Temple's bound for He₂H⁴⁺ as a piece of the diamond lattice

Nuclei 1–3, of charges 2, 1, 2, are fixed at (0,0,0), (1,1,1) and (2,2,0), in units of 3/√3. An electron in ℝ³, at distances r₁, r₂, r₃ from them, has H = −½Δ − 2/r₁ − 1/r₂ − 2/r₃ in atomic units. We enclose its ground energy E from a trial function's mean ⟨H⟩ and variance σ².

Bounds are rounded outwards (lower ones down, upper ones up), and gaps come from the printed numbers. Each basis's ⟨H⟩ and Eckart's numerator are rounded up, and ρ and Eckart's denominator down.

The point group C₂v makes the sites within {1,3} equivalent. The distances, which the sums use unrounded, are
site | to 1 | to 2 | to 3 | others' charge/distance, summed | ⟨H⟩ in its 1s orbital
1 | 0 | 3 | 4.90 | 0.742 | −2.74
2 | 3 | 0 | 3 | 1.33 | −1.82

The ground state has no node, so the group leaves it unchanged, and all trial functions below are invariant too. If ρ is at most the next level of that symmetry, then ⟨(H−E)(H−ρ)⟩ ≥ 0, so E ≥ ⟨H⟩ − σ²/(ρ − ⟨H⟩) once ⟨H⟩ < ρ. Birman–Schwinger with N Sturmian shells on each of the 3 sites and a bounded tail certifies these floors under the first three such levels:
N | lowest | second | third | time
2 | −4.51 | −2.73 | −2.06 | 10 ms
4 | −3.40 | −1.94 | −1.47 | 10 ms
6 | −3.03 | −1.87 | −1.39 | 20 ms
8 | −2.89 | −1.85 | −1.37 | 50 ms
12 | −2.80 | −1.84 | −1.36 | 0.3 s
17 | −2.771 | −1.827 | −1.349 | 3.4 s
So take ρ = −1.83.

As a first trial function u, add up
3e^(−0.4rᵢ²) + 10e^(−2rᵢ²) + 7e^(−12rᵢ²) for i = 1,3.
With T = −½Δ and V = T − H, normalized u has ⟨T⟩ = 1.838, ⟨V⟩ = 4.559, ‖Tu‖² = 12.50, 2⟨Tu,Vu⟩ = 35.80 and ⟨V²⟩ = 34.11. So ⟨H⟩ is in [−2.722, −2.721] and σ² = ‖Hu‖² − ⟨H⟩² ≈ 12.50 − 35.80 + 34.11 − 7.40, from unrounded integrals, is at most 3.41, which gives E ≥ −2.722 − 3.41/0.891 ≥ −6.55.

Now give each site Gaussians with exponents 0.1×2.5ʲ, j = 0–31 for s, 1–10 for p, 1–6 for d and 2–4 for f, and keep their combinations of that symmetry; the interval integrals take 1.2 s. Temple uses the Ritz vector, and Lehmann's bound is Temple's maximized over the basis, which grows in j or in angular momentum, whichever gives the smaller σ². The split is the percentage of σ² within 0.06 of a site, from 0.06 to 0.6, and beyond 0.6 (uncertified).
basis | size | ⟨H⟩ | σ² ≤ | split | Temple | Lehmann | its gap/(−E)
s, j≤3 | 8 | −2.576 | 4.00 | 40/53/7 | −7.94 | −5.39 | 102%
s, j≤6 | 14 | −2.740 | 2.86 | 88/12/<1 | −5.89 | −4.34 | 58%
s, j≤10 | 22 | −2.745 | 0.573 | 98/1/1 | −3.38 | −3.24 | 18%
s, j≤15 | 32 | −2.7456 | 0.0684 | 86/2/12 | −2.821 | −2.818 | 2.6%
s, j≤20 | 42 | −2.7456 | 0.0155 | 39/7/54 | −2.763 | −2.760 | 0.52%
sp, j≤20 | 72 | −2.75020 | 0.00680 | 87/1/12 | −2.7576 | −2.7574 | 0.26%
sp, j≤25 | 82 | −2.75020 | 0.00149 | 42/4/54 | −2.7519 | −2.7515 | 0.047%
spd, j≤25 | 112 | −2.750417 | 0.000735 | 83/2/15 | −2.75122 | −2.75119 | 0.028%
spd, j≤31 | 124 | −2.750417 | 0.000174 | 26/10/64 | −2.75061 | −2.75058 | 0.0059%
spdf, j≤31 | 142 | −2.750430 | 0.000103 | 40/10/50 | −2.75055 | −2.75054 | 0.0040%
In the last row Temple's bound is 0.000103/0.920 ≈ 0.00011 under ⟨H⟩, and beats the Sturmian floor −2.771.

Raising the top exponent from 954 to 93132 divides σ² by 8.4 and lifts Temple's bound by 0.56, while the unrounded ⟨H⟩ moves by 2×10⁻⁵. A missing cusp costs variance in proportion to (charge × ψ)² at the site. The best ψ has |ψ| = 1.1 at {1,3} and |ψ| = 0.035 at {2}, which, counting every site, predicts shares of 100% and <1%; within 0.06 of the sites, the row s, j≤10 has 100% and <1%. In the row s, j≤6, Lehmann's vector cuts Temple's error, measured from −2.750430, 2.0-fold although only 47% of it is the wanted state; 46% is the last row's second Ritz state, at −1.82.

Leaving out some of the 142 functions moves the two unrounded bounds as follows:
left out | ⟨H⟩ rises by | Lehmann falls by
j>10 | 2.2×10⁻⁵ | 0.25
exponents up to 0.25 | 0.0041 | 0.0040
p | 0.0035 | 0.0021
d | 0.00021 | 0.00025
f | 1.2×10⁻⁵ | 4.5×10⁻⁵
those on {1,3} | 0.80 | 0.47
those on {2} | 0.00043 | 0.00022

With ρ = −2.73 from N = 2, Temple's last gap would be 0.0050 in place of 0.00011. Ignoring symmetry, ρ couldn't exceed the first excited level, about −2.74449 (uncertified), which would widen the gap at least 154-fold. Lehmann's method with two levels under ρ = −1.35 gives E ≥ −2.75050. Its floor for the second level of this symmetry, with the second Ritz value, puts that level in [−1.82417, −1.82388], which is [0.92626, 0.92662] above E. By Eckart's inequality, at most (⟨H⟩ − E)/(ρ − E) ≤ 7.0×10⁻⁵/0.920 ≤ 7.7×10⁻⁵ of the last Ritz vector's squared norm lies outside the true state. Altogether −2.7505 ≤ E ≤ −2.75043.